Closed-form bounds for a benzenoid C₃₃H₁₉ radical of eight rings in the Hubbard model

The molecule is C₃₃H₁₉, with the SMILES [CH]1c2ccccc2-c2cc3c4ccc5ccccc5c4c4ccccc4c3c3cccc1c23. Its 33 carbons, numbered in that order, have one π orbital each, and the 40 bonds are 1–2–…–33, 1–32, 2–7, 8–33, 10–27, 11–20, 14–19, 21–26 and 28–33. The Hamiltonian is H = −t Σ hᵢⱼ + U Σ nᵢ↑nᵢ↓, where hᵢⱼ = Σσ (c†ᵢσ cⱼσ + h.c.) hops along a bond. Here t = 1 and U = 12, so energies are in units of t.

We bracket E₀, the lowest energy of this finite lattice model with 33 π electrons, from the bond graph and its spectrum. Working figures are rounded, while bounds come from interval arithmetic.

Bounds are rounded outwards (lower ones down, upper ones up), and working figures to the nearest. Gaps and percentages come from the printed bounds.

The graph is bipartite, with the 17 atoms 1, 3, 5, 7, 9, 11, 13, 15, 17, 19, 21, 23, 25, 27, 29, 31 and 33 on one sublattice and 16 on the other, so by Lieb's theorem the ground state has spin 1/2. Its adjacency matrix A has one zero eigenvalue, and the others are ±x, where y = x² solves y¹⁶ − 40y¹⁵ + 719y¹⁴ − … + 8008 = 0. So x = 2.64176, 2.44120, 2.18790, 2.02026, 1.88469, 1.63715, 1.53089, 1.41421, 1.32382, 1.19911, 1 (three times), 0.84983, 0.63700 and 0.54687. Dropping the repulsion gives E₀ ≥ −2Σx ≥ −46.630.

Langer and Mattis's bound splits H − 99 by spin, into two copies of Tσ + 3Σsᵢ(nᵢσ − ½), where Tσ is one spin's hopping and sᵢ = 2nᵢ,−σ − 1 = ±1 is conserved. With s the diagonal matrix of those signs, each is at least −½tr√(A² + 9 − 3(As + sA)). Changing sign on one sublattice reverses only the last term, so by concavity it can be dropped:
E₀ ≥ 99 − tr√(A² + 9) ≈ 99 − 2(3.9974 + 3.8677 + 3.7131 + 3.6168 + 3.5429 + 3.4176 + 3.3680 + 3.3166 + 3.2791 + 3.2308 + 3×3.1623 + 3.1180 + 3.0669 + 3.0494) − 3 = −12.1424, and the certified bound is E₀ ≥ −12.143.

Counting closed walks avoids the eigenvalues. From tr A² = 80, Jensen's inequality gives E₀ ≥ 99 − 33√(80/33 + 9) ≥ −12.540. The graph has 40 bonds, 61 two-bond paths, 96 three-bond paths, 14 three-armed stars and eight 6-cycles, so tr A⁴ = 2×40 + 4×61 = 324 and tr A⁶ = 2×40 + 12×61 + 6×96 + 12×14 + 12×8 = 1652. The Gauss rule with these moments of y = x² has nodes at the roots of 1073y² − 7149y + 6796, 1.1487 and 5.5140, with weights 23.3571 and 9.6429. It can only overestimate √(y + 9), whose fourth derivative is negative, so E₀ ≥ −12.146, which recovers 99% of the 0.397 that Jensen lost.

For upper bounds, let the two spins fill the negative levels of −A with opposite staggered potentials ±Δ. At Δ = 5.8, with ω = √(x² + Δ²), each eigenvalue ±x contributes −x²/ω to the hopping energy and Δ/ω to the total staggered moment.

x | eigenvalues | ω | x²/ω | Δ/ω
2.64176 | 2 | 6.37330 | 1.09502 | 0.91005
2.44120 | 2 | 6.29281 | 0.94703 | 0.92169
2.18790 | 2 | 6.19894 | 0.77221 | 0.93564
2.02026 | 2 | 6.14178 | 0.66454 | 0.94435
1.88469 | 2 | 6.09853 | 0.58244 | 0.95105
1.63715 | 2 | 6.02663 | 0.44474 | 0.96240
1.53089 | 2 | 5.99864 | 0.39069 | 0.96689
1.41421 | 2 | 5.96992 | 0.33501 | 0.97154
1.32382 | 2 | 5.94916 | 0.29458 | 0.97493
1.19911 | 2 | 5.92266 | 0.24277 | 0.97929
1.00000 | 6 | 5.88558 | 0.16991 | 0.98546
0.84983 | 2 | 5.86193 | 0.12320 | 0.98944
0.63700 | 2 | 5.83488 | 0.06954 | 0.99402
0.54687 | 2 | 5.82572 | 0.05134 | 0.99559
0.00000 | 1 | 5.80000 | 0.00000 | 1.00000

The hopping energy is −13.04568, and the moment per atom is m = 0.966864. Each atom's double occupancy is (1 − mᵢ²)/4, and uneven moments only lower the total, so this spin-density wave's repulsion is at most 99(1 − m²) ≈ 6.45223, and E₀ ≤ −6.593. A self-consistent unrestricted determinant reaches −6.597.

A product of singlets puts the six-electron ground state on the hexagons {2, 3, 4, 5, 6, 7}, {8, 9, 10, 27, 28, 33}, {11, 12, 13, 14, 19, 20} and {21, 22, 23, 24, 25, 26} (at most −1.3998 each) and the two-electron one on 1–32, 15–16, 17–18 and 30–31 (6 − √40 = −0.3246 each), and leaves one electron on atom 29. The other 12 bonds average to zero, so E₀ ≤ −6.897.

With the product of singlets, −12.143 ≤ E₀ ≤ −6.897, a gap of 76% of that state's binding energy from separate atoms. The ground state is also a trial state at any other U′, with energy E₀ + (U′ − 12)D, where D = Σ⟨nᵢ↑nᵢ↓⟩. Langer and Mattis's bound is −20.372 at U′ = 6 and −4.112 at U′ = 38.5, so (−4.112 + 6.897)/26.5 ≤ D ≤ (−6.897 + 20.372)/6. The mean double occupancy D/33 therefore lies between 0.003 and 0.069.